A four-state model of the number of promoted electrons in H₂PN, bounded by hand

H₂PN is planar (yz), with P–N in that order along the twofold axis z. It has P–H = 1.43 Å, P–N = 1.52 Å and ∠HPN = 128°. Take the Coulomb Hamiltonian Ĥ of 8 electrons (16 more are frozen) in 8 orbitals: 2b₂² 7a₁² 2b₁² 3b₂² of Hartree–Fock (RHF) in cc-pVDZ, and the 4 virtual combinations closest to the STO-3G space. A is the number of promoted electrons, the total occupation of the orbitals that RHF leaves empty.

Keep only the RHF determinant Φ and the normalized parts 2b₁² → 3b₁² of ĤΦ, 2b₁ 3b₂ → 3b₁ 4b₂ of ĤΦ and 7a₁ 2b₁ → 3b₁ 8a₁ of ĤΦ. In that order, rounding defines a finite model. With rows separated by semicolons, the energy above Φ's, in 0.01 Eh, is
H = [0, 13, 12, 9; 13, 67, 11, 9; 12, 11, 96, 6; 9, 9, 6, 88],
and A = 0.1B, with
B = [0, 0, 0, 0; 0, 20, 0, 0; 0, 0, 20, 0; 0, 0, 0, 20].
Enclose ⟨B⟩ in the lowest eigenvector ψ of H, whose eigenvalue is E₀. Bounds are rounded outwards.

The bounds on s² and 2sΔ, and the second proof's energy U, are rounded up before they are used. Widths and the percentage come from the printed numbers.

Without its first row and column, H has Gershgorin discs that start at 67 − 11 − 9 = 47, 96 − 11 − 6 = 79 and 88 − 9 − 6 = 73. By interlacing, its second eigenvalue is at least β = 47. The discs of B give 0 ≤ B ≤ 20. A trial vector with mean energy U and variance σ² is within an angle of ψ whose sine s obeys s² ≤ σ²/(σ² + (β − U)²). If B has mean b and variance Δ² in it, splitting ψ along and across it gives b − 2sΔ − s²(b − 0) ≤ ⟨B⟩ ≤ b + 2sΔ + s²(20 − b).

Φ itself has U = b = 0, σ² = 13² + 12² + 9² = 394 and Δ² = 0. So s² ≤ 394/(394 + 47²) ≈ 0.152, 2sΔ ≤ 0, and ⟨B⟩ lies in [0.0, 3.1].

First-order perturbation theory gives (1, −13/67, −12/96, −9/88), and 20 times that rounds to v = (20, −4, −2, −2). Then v·v = 424, Hv = (−94, −48, −8, −44) and Bv = (0, −80, −40, −40), so U = −1584/424 ≈ −3.7358, σ² = 13140/424 − U² ≈ 17.034, b = 480/424 ≈ 1.132 and Δ² = 9600/424 − b² ≈ 21.36. So s² ≤ 17.034/(17.034 + 50.736²) ≈ 0.00658, 2sΔ ≤ 0.750, and ⟨B⟩ lies in [0.3, 2.1].

Correcting each entry but the first by its residual over H_ii − U gives (20, −4 + 62.9/70.7, −2 + 15.5/99.7, −2 + 51.5/91.7), and 5 times that rounds to v = (100, −16, −9, −7). Then v·v = 10386, Hv = (−379, 66, 118, 86) and Bv = (0, −320, −180, −140), so U = −40620/10386 ≈ −3.91103, σ² = 169317/10386 − U² ≈ 1.0062, b = 7720/10386 ≈ 0.743 and Δ² = 154400/10386 − b² ≈ 14.31. So s² ≤ 1.0062/(1.0062 + 50.911²) ≈ 0.000389, 2sΔ ≤ 0.150, and ⟨B⟩ lies in [0.59, 0.91].

A second proof needs no gap. If H + λB − L is positive, its mean in ψ gives λ⟨B⟩ ≥ L − E₀ ≥ L − U, with U = −3.911 from the last v. Each L is just under the lowest eigenvalue of H + λB, found numerically, at the best of 12 round λ of each sign. For λ = 0.2 and L = −3.772 that matrix is [3.772, 13, 12, 9; 13, 74.772, 11, 9; 12, 11, 103.772, 6; 9, 9, 6, 95.772]. Eliminating from the last row up, exactly but shown rounded, leaves [2.9262, 12.1542, 11.4362; 12.1542, 73.9262, 10.4362; 11.4362, 10.4362, 103.3961], then [1.6613, 10.9999; 10.9999, 72.8729], and finally 1.6613 − 10.9999²/72.8729 ≈ 0.0009. All pivots are positive, so ⟨B⟩ ≥ (−3.772 + 3.911)/0.2 = 0.695.

For λ = −0.2 and L = −4.084 that matrix is [4.084, 13, 12, 9; 13, 67.084, 11, 9; 12, 11, 96.084, 6; 9, 9, 6, 88.084]. Eliminating from the last row up, exactly but shown rounded, leaves [3.1644, 12.0804, 11.3869; 12.0804, 66.1644, 10.3869; 11.3869, 10.3869, 95.6753], then [1.8092, 10.8442; 10.8442, 65.0368], and finally 1.8092 − 10.8442²/65.0368 ≈ 0.001. All pivots are positive, so ⟨B⟩ ≤ (−4.084 + 3.911)/(−0.2) = 0.865.

The second proof's interval is 1.9 times narrower than the first proof's best. Together they put ⟨B⟩ in [0.695, 0.865], and this model's ⟨A⟩ in [0.0695, 0.0865]. Diagonalization (uncertified) gives E₀ = −3.921, a second eigenvalue of 62.2 against β = 47, and ⟨B⟩ = 0.778, of whose size the width is 22%. With all ¹A₁ states of these orbitals, ⟨A⟩ would be 0.16; the bounds cover neither the truncation nor the rounding.